A three-state model of the dipole moment μ_z of thiocyanate, bounded by hand

Thiocyanate, NCS⁻, is linear, in the order N–C–S along z. It has N–C = 1.18 Å and C–S = 1.66 Å. Take the Coulomb Hamiltonian Ĥ of 8 electrons (22 more are frozen) in 8 orbitals: 2π⁴ 3π⁴ of Hartree–Fock (RHF) in aug-cc-pVDZ, and the span of their 4 most occupied MP2 natural virtuals. A is the dipole moment μ_z, Σqz over all charges q, about the centre of nuclear charge (in D).

Keep only the RHF determinant Φ and the normalized parts 2π² → 4π² of ĤΦ and 3π → 4π of AΦ. In that order, rounding defines a finite model. With rows separated by semicolons, the energy above Φ's, in 0.01 Eh, is
H = [0, 24, 0; 24, 132, −8; 0, −8, 56],
and A = 1.498 + 0.1B, with
B = [0, 0, 71; 0, 7, 0; 71, 0, 62].
Enclose ⟨B⟩ in the lowest eigenvector ψ of H, whose eigenvalue is E₀. Bounds are rounded outwards.

The bounds on s² and 2sΔ, and the second proof's energy U, are rounded up before they are used. Widths and the percentage come from the printed numbers.

Without its first row and column, H has Gershgorin discs that start at 132 − 8 = 124 and 56 − 8 = 48. By interlacing, its second eigenvalue is at least β = 48. The discs of B give −71 ≤ B ≤ 133. A trial vector with mean energy U and variance σ² is within an angle of ψ whose sine s obeys s² ≤ σ²/(σ² + (β − U)²). If B has mean b and variance Δ² in it, splitting ψ along and across it gives b − 2sΔ − s²(b + 71) ≤ ⟨B⟩ ≤ b + 2sΔ + s²(133 − b).

Φ itself has U = b = 0, σ² = 24² = 576 and Δ² = 71² = 5041. So s² ≤ 576/(576 + 48²) ≈ 0.200, 2sΔ ≤ 63.6, and ⟨B⟩ lies in [−78, 91].

First-order perturbation theory gives (1, −24/132, 0/56), and 20 times that rounds to v = (20, −4, 0). Then v·v = 416, Hv = (−96, −48, 32) and Bv = (0, −28, 1420), so U = −1728/416 ≈ −4.1538, σ² = 12544/416 − U² ≈ 12.899, b = 112/416 ≈ 0.269 and Δ² = 2017184/416 − b² ≈ 4849. So s² ≤ 12.899/(12.899 + 52.154²) < 0.00473, 2sΔ ≤ 9.58, and ⟨B⟩ lies in [−10, 11].

Correcting each entry but the first by its residual over H_ii − U gives (20, −4 + 64.6/136.2, −32/60.2), and 5 times that rounds to v = (100, −18, −3). Then v·v = 10333, Hv = (−432, 48, −24) and Bv = (−213, −126, 6914), so U = −43992/10333 ≈ −4.257428, σ² = 189504/10333 − U² ≈ 0.21400, b = −39774/10333 ≈ −3.849 and Δ² = 47864641/10333 − b² ≈ 4617. So s² ≤ 0.21400/(0.21400 + 52.257²) ≈ 7.84×10⁻⁵, 2sΔ ≤ 1.21, and ⟨B⟩ lies in [−5.1, −2.6].

Correcting each entry but the first by its residual over H_ii − U gives (100, −18 + 28.6/136.3, −3 + 36.8/60.3), and 5 times that rounds to v = (500, −89, −12). Then v·v = 258065, Hv = (−2136, 348, 40) and Bv = (−852, −623, 34756), so U = −1099452/258065 ≈ −4.26036851, σ² = 4685200/258065 − U² ≈ 0.0043761, b = −787625/258065 ≈ −3.052 and Δ² = 1209093569/258065 − b² ≈ 4676. So s² ≤ 0.0043761/(0.0043761 + 52.26²) ≈ 1.61×10⁻⁶, 2sΔ ≤ 0.174, and ⟨B⟩ lies in [−3.23, −2.87].

A second proof needs no gap. If H + λB − L is positive, its mean in ψ gives λ⟨B⟩ ≥ L − E₀ ≥ L − U, with U = −4.26036 from the last v. Each L is just under the lowest eigenvalue of H + λB, found numerically, at the best of 12 round λ of each sign. For λ = 0.001 and L = −4.26349 that matrix is [4.26349, 24, 0.071; 24, 136.27049, −8; 0.071, −8, 60.32549]. Eliminating from the last row up, exactly but shown rounded, leaves [4.263406, 24.009416; 24.009416, 135.209579], and finally 4.263406 − 24.009416²/135.209579 ≈ 1×10⁻⁵. All pivots are positive, so ⟨B⟩ ≥ (−4.26349 + 4.26036)/0.001 = −3.13.

For λ = −0.001 and L = −4.2575 that matrix is [4.2575, 24, −0.071; 24, 136.2505, −8; −0.071, −8, 60.1955]. Eliminating from the last row up, exactly but shown rounded, leaves [4.257416, 23.990564; 23.990564, 135.187298], and finally 4.257416 − 23.990564²/135.187298 ≈ 1×10⁻⁵. All pivots are positive, so ⟨B⟩ ≤ (−4.2575 + 4.26036)/(−0.001) = −2.86.

The second proof's interval is 1.3 times narrower than the first proof's best. Together they put ⟨B⟩ in [−3.13, −2.87], and this model's ⟨A⟩ in [1.185, 1.211] D. Diagonalization (uncertified) gives E₀ = −4.26041, a second eigenvalue of 55.3 against β = 48, and ⟨B⟩ = −2.995, of whose size the width is 8.7%. With all ¹A₁ states of these orbitals, ⟨A⟩ would be 1.22; the bounds cover neither the truncation nor the rounding.